Boundary terms in a cluster bound for the Hubbard model on a chain with triangles, four-rings, pentagons and four sites per cell at n = 1

Spin-½ electrons move on an infinite one-dimensional lattice with sites A, B, C and D in each cell. Each cell's bonds, with the far end's cell offset in brackets, are of five types:
  α: A–B
  β: A–C, A–D
  γ: C–D
  δ: A–C(1), D–A(1)
  ζ: B–B(1)
Coordination numbers are 5 for A, and 3 for B, C and D.

  H = −Σ_bonds t T_ij + Σ_sites U d_i,

with T_ij = Σ_σ (c†_iσ c_jσ + h.c.), n_i = n_i↑ + n_i↓ and d_i = n_i↑ n_i↓. Here t = 1 and U = 16. There is n = 1 electron per site, and e is the ground-state energy per site.

Take the clusters I = A0 C0 D0 A1 and II = B0 A1 B1 B2, with sites numbered 1 to 4 in that order. Sites are named by position, so B1 is site B of cell 1. Which equalities between the means of equivalent operators raise their lower bound on e most, starting from equal weights?

Bounds are rounded outwards (lower ones down, upper ones up). Gaps and percentages come from the printed numbers.

Averaging a ground state over the lattice's symmetries keeps its energy and gives equivalent terms equal means. The equivalent sites are C ~ D. So if a cluster operator h has the same total coefficient, for each type of term, as one cell of H − μ Σ n_i, then 4e − 4μ = ⟨h⟩, which is at least the lowest level λ of h over all sectors of particle number and Sᶻ. Each bound has its own best μ, and a cluster's means refer to a mixture of the lowest states of h with the right density. Cluster I has the bonds β 12 13, γ 23, δ 34. Cluster II has the bonds α 23, ζ 13 34. Equal weights on all their symmetric copies give
  h on I = −(T_12 + T_13 + T_23) − 2 T_34 + 6.4(d_1 + d_4) + 16(d_2 + d_3) − μ[0.4(n_1 + n_4) + (n_2 + n_3)],
  h on II = −T_23 − 0.5(T_13 + T_34) + 3.2 d_2 + (16/3)(d_1 + d_3 + d_4) − μ[0.2 n_2 + (1/3)(n_1 + n_3 + n_4)],
and, adding the two λ, e ≥ −0.6760 at μ ≈ 7.89. The largest sector has 36 states. Some of the means that should agree are (uncertified)
  d_1 in I 0.017, d_4 in I 0.052, d_2 in II 0.068;
  d_2 in I 0.016, d_3 in I 0.053;
  T_12 in I 0.672, T_13 in I 0.213;
  d_1 in II 0.007, d_3 in II 0.075.

Upper bounds come from trial states. Uncorrelated sites, filled at random so as to minimize just the on-site terms, have energy 0. A Hartree–Fock state (local spins up to 0.49, a net spin of 0.16 per site) gives e ≤ −0.1741. Matrix-product states of bond dimension 16, 40 and 100 give e ≤ −0.1998, −0.2171 and −0.2254. A gap is the distance from a lower bound to −0.2254, relative to the energy 0.2254 gained over the uncorrelated sites.

If operators F and G are equivalent in the lattice, a multiple of F − G may be added to h, and the best one forces ⟨F⟩ = ⟨G⟩. Below, operators are averaged over the permutations generated by (1 4) in II. We write S_i for the spin at i, X_ij = Σ_σ (c†_iσ c_jσ + h.c.) n_i,−σ and Y_ij = Σ_σ (c†_iσ c_jσ + h.c.)(n_i,−σ − n_j,−σ)². For the five types of operator whose means disagree most, among simple ones on up to three orbitals, imposing just the most violated relation gives
  S_1·S_3 in I − S_1·S_2 in I, with mean 0.688: e ≥ −0.6297;
  n_2 S_1·S_3 in I − n_3 S_1·S_2 in I, with mean 0.687: e ≥ −0.6298;
  Y_12 in I − Y_13 in I, with mean 0.493: e ≥ −0.6474;
  n_3 T_12 in I − n_2 T_13 in I, with mean 0.484: e ≥ −0.6514;
  T_12 in I − T_13 in I, with mean 0.459: e ≥ −0.6520.
Each step below makes such trials and keeps the best, reoptimizing all coefficients. An arrow is a translation, and ~ another symmetry.
step | F | G | their sites | ⟨F⟩, ⟨G⟩ before | both after | lower bound | its rise as a share of the starting gap
1 | S_1·S_3 in I | S_1·S_2 in I | A0 D0 ~ A0 C0 | −0.027, −0.715 | −0.194 | −0.6297 | 10%
2 | n_1 d_3 in II | n_3 d_1 in II | B0 B1 ~ B1 B0 | 0.070, 0.002 | 0.019 | −0.5817 | 11%
3 | n_1 in II | n_3 in II | B0 → B1 | 1.021, 0.935 | 1.003 | −0.5439 | 8.4%
4 | n_1 d_3 in I | n_1 d_2 in I | A0 D0 ~ A0 C0 | 0.041, 0.002 | 0.020 | −0.5044 | 8.8%
5 | n_2 in I | n_3 in I | C0 ~ D0 | 1.012, 0.966 | 0.994 | −0.4834 | 4.7%
6 | X_12 in I | X_13 in I | A0 C0 ~ A0 D0 | 0.281, 0.151 | 0.211 | −0.4757 | 1.7%
7 | X_31 in I | X_21 in I | D0 A0 ~ C0 A0 | 0.278, 0.132 | 0.176 | −0.4662 | 2.1%
8 | X_14 in I | X_41 in I | A0 A1 ~ A1 A0 | 0.040, −0.015 | 0.013 | −0.4601 | 1.4%
9 | X_31 in II | X_13 in II | B1 B0 ~ B0 B1 | 0.196, 0.122 | 0.149 | −0.4557 | 1.0%

At step 2 the largest mismatch, 0.071 between X_14 in I and X_41 in I, would have gained 0.0077, against 0.0480 for the one kept. Steps 1, 2, 4, 6, 7, 8 and 9 bring in operators that h did not contain. Rounded to three decimals, the final certificate, at μ = 6.391, adds to h
  0.236(S_1·S_3 in I − S_1·S_2 in I) + 10.098(n_1 d_3 in II − n_3 d_1 in II) + 3.503(n_1 in II − n_3 in II) + 9.858(n_1 d_3 in I − n_1 d_2 in I) + 5.883(n_2 in I − n_3 in I) + 0.551(X_12 in I − X_13 in I) + 0.465(X_31 in I − X_21 in I) + 0.813(X_14 in I − X_41 in I) + 0.463(X_31 in II − X_13 in II).
With 0, 1, 2, … electrons the lowest levels are about 0.00, −12.86, −17.03, −19.177, −19.177, −16.75, −19.177, −14.72, 9.01 on I; 0.00, −5.94, −8.205, −8.209, −8.209, −8.201, −8.209, −6.11, 3.86 on II. The proved minima give e ≥ [−19.1775 − 8.2093 + 6.391 × 4]/4 = −0.4557.

Optimizing the weights of H's terms imposes 9 relations and gives −0.4310. Whole families, with P_ij = c†_i↑ c†_i↓ c_j↓ c_j↑ + h.c., S_ij = ½ c†_i σ c_j + h.c. (σ being the Pauli matrices) and R_kij = c†_k↑ c†_k↓ (c_i↓ c_j↑ + c_j↓ c_i↑) + h.c., add to that:
family | more relations | lower bound | share of that gap closed
+ X_ij | 5 | −0.4247 | 3.1%
+ Y_ij | 1 | −0.4283 | 1.3%
+ S_k·S_ij | 1 | −0.4294 | 0.8%
+ n_i d_j | 5 | −0.4301 | 0.4%
+ n_i n_j | 1 | −0.4301 | 0.4%
+ the families on up to two orbitals together | 15 | −0.4224 | 4.2%
+ the families on up to three orbitals together | 21 | −0.4218 | 4.5%
The single families' largest mismatches at the optimized weights are X_14 in I 0.044 against X_41 in I −0.014; Y_12 in I 0.406 against Y_13 in I 0.380; S_2·S_13 in I −0.007 against S_3·S_12 in I −0.051; n_1 d_3 in I 0.020 against n_1 d_2 in I 0.017; n_1 n_3 in I 0.983 against n_1 n_2 in I 0.977.
The families d_k S_i·S_j, P_ij, S_i·S_j, n_k S_i·S_j, d_k T_ij, d_i d_j, n_k T_ij and R_kij, with eight relations in all, gain next to nothing alone and have no row. The last row took 0.3 s from a warm start, and the nine chosen relations reach 87% of its gain over their starting point.

The gap 0.1964 of the best bound splits among the terms of H by the difference of their uncertified means:
term | coefficient per site | mean in the bound | in the best trial state | part of the gap
d_i on A | 4 | 0.0207 | 0.0180 | −0.011
d_i on B | 4 | 0.0253 | 0.0127 | −0.050
d_i on C and D | 8 | 0.0282 | 0.0118 | −0.131
T_ij on α bonds | −0.25 | 0.6796 | 0.2496 | 0.108
T_ij on β bonds | −0.5 | 0.4333 | 0.1690 | 0.132
T_ij on γ bonds | −0.25 | 0.1293 | 0.3317 | −0.051
T_ij on δ bonds | −0.5 | 0.6696 | 0.2829 | 0.193
T_ij on ζ bonds | −0.25 | 0.3103 | 0.2849 | 0.006

Result: −0.4218 ≤ e ≤ −0.2254, a gap of 87%. The lower bound comes from adding the families on up to three orbitals together, by a separate certificate that is not shown. The best mean-field energy found, −0.1741, is too high by 0.0513 to 0.2477.